Is there a gap in a weighted Motzkin chain?

Each site of an infinite chain has the states |0⟩, |u⟩, |d⟩, and H = Σhᵢ, where hᵢ acts on 2 consecutive sites as P₁ + P₂ + P₃ + P₄, with orthogonal projectors on
P₁: |0u⟩ − 2|u0⟩
P₂: 2|d0⟩ − |0d⟩
P₃: |00⟩ − |ud⟩
P₄: |du⟩
Bound Δ, the infimum of the positive spectrum over all finite defects and domain walls between zero-energy states.

All bounds are rounded outwards (lower ones down, upper ones up). The percentage width comes from the printed bounds, as does the percentage after “at least”, which is rounded down.

The moves conserve the count N(u) − N(d). Up to period 3, the repeating patterns on which no term acts are u and d.

Upper bounds. H maps a finite defect in such patterns only to other shapes and positions of it, and any positive level among these is at least Δ (z is the Bloch phase per step, tried at ±1). A search of hundreds of defects for low levels gave these examples:
- …ddd uuu… cannot move. On it H = 1.
- …uuu 0 uuu… only hops, in steps of 1. On it 5H = 5 − 2z − 2z⁻¹. At z = 1 this is 1/5.

On 3 sites, h₁+h₂ splits the strings on which it acts into connected classes:
000 0ud u0d ud0: [[10,−5,0,−5], [−5,7,−4,0], [0,−4,10,−4], [−5,0,−4,13]]/10, characteristic polynomial (x − 1)²(100x² − 200x + 9), eigenvalues (10 − √91)/10, 1 (×2), (10 + √91)/10
00u 0u0 u00 uud udu: [[7,−4,0,0,−5], [−4,10,−4,0,0], [0,−4,13,−5,0], [0,0,−5,5,0], [−5,0,0,0,15]]/10, characteristic polynomial (x − 1)(25x⁴ − 100x³ + 121x² − 42x + 4), eigenvalues 0.159, 0.328, 1, 1.67, …
00d 0d0 udd d00 dud: [[7,−4,−5,0,0], [−4,10,0,−4,0], [−5,0,5,0,0], [0,−4,0,13,−5], [0,0,0,−5,15]]/10, characteristic polynomial (x − 1)(100x⁴ − 400x³ + 484x² − 168x + 1), eigenvalues 0.00606, 0.585, 1, 1.41, …
0uu u0u uu0 (and 1 more with this spectrum): [[1,−2,0], [−2,5,−2], [0,−2,4]]/5, eigenvalues 0, 3/5, 7/5
0du d0u du0: [[6,−2,0], [−2,5,−2], [0,−2,9]]/5, eigenvalues 3/5, 7/5, 2
duu (and 1 more with this spectrum): 1

Lower bounds. Let εₘ be the least nonzero level of m consecutive terms with open ends. Terms more than 1 apart commute, so their products are ≥ 0, and ‖h‖ ≤ 1. Squaring the block and adding its translates, as Knabe did, then gives Δ ≥ (mεₘ − 1)/(m − 1), which no length below makes positive. More flexibly, a semidefinite program makes Σᵢⱼhᵢhⱼ/(m − |i − j|) − γΣhᵢ/m + Y⊗1 − 1⊗Y ≥ 0 on the block, where Y acts on the excited states of m − 1 terms, within each class of strings that they connect. Over all translates Y cancels and only distant products are missing, so H² ≥ γH and Δ ≥ γ.
m | largest matrix | εₘ ≥ | in the class of | unknowns in Y | γ | seconds
2 | 5 | 0.00605 | 00d | 4 | fails (≈ −0.87) | 0.02
3 | 12 | 0.00629 | 00dd | 54 | 0.161 | 0.05
4 | 30 | 0.00629 | 00ddd | 371 | 0.199999 | 0.1
5 | 76 | 0.00628 | 00dddd | – | not run | 0.06
6 | 196 | 0.00628 | 00ddddd | – | not run | 0.2

What mattered at m = 4. Each version of that inequality is limited by a worst block state (uncertified), whose products at distance 0, 1, … add up to about the best γ, in units of its energy. With Y = 0 it has 46, 51, 3, <1% of its energy on successive terms, whereas Y forces equal shares.
version | % of its energy in the leading parts of h | products by distance | γ
Y = 0 | P₃: 46, P₂: 30, P₄: 24 | 1.000, −1.340, 0.027, 0.001 | none
no products beyond distance 1 | P₁: 62, P₃: 28, P₂: 10, the rest: <1 | 1.0000, −0.9137 | 0.0863
full | P₂: 52, P₁: 48 | 1.000, −0.800, ≈0, ≈0 | 0.199999

So 0.199999 ≤ Δ ≤ 1/5, a width of under 0.001% of the upper bound. The level ε₆ ≤ 0.00629, with 46, 51, 3, <1, ≈0, ≈0% of its energy on successive terms, lies at least 96% below Δ: the ends put it inside the bulk gap.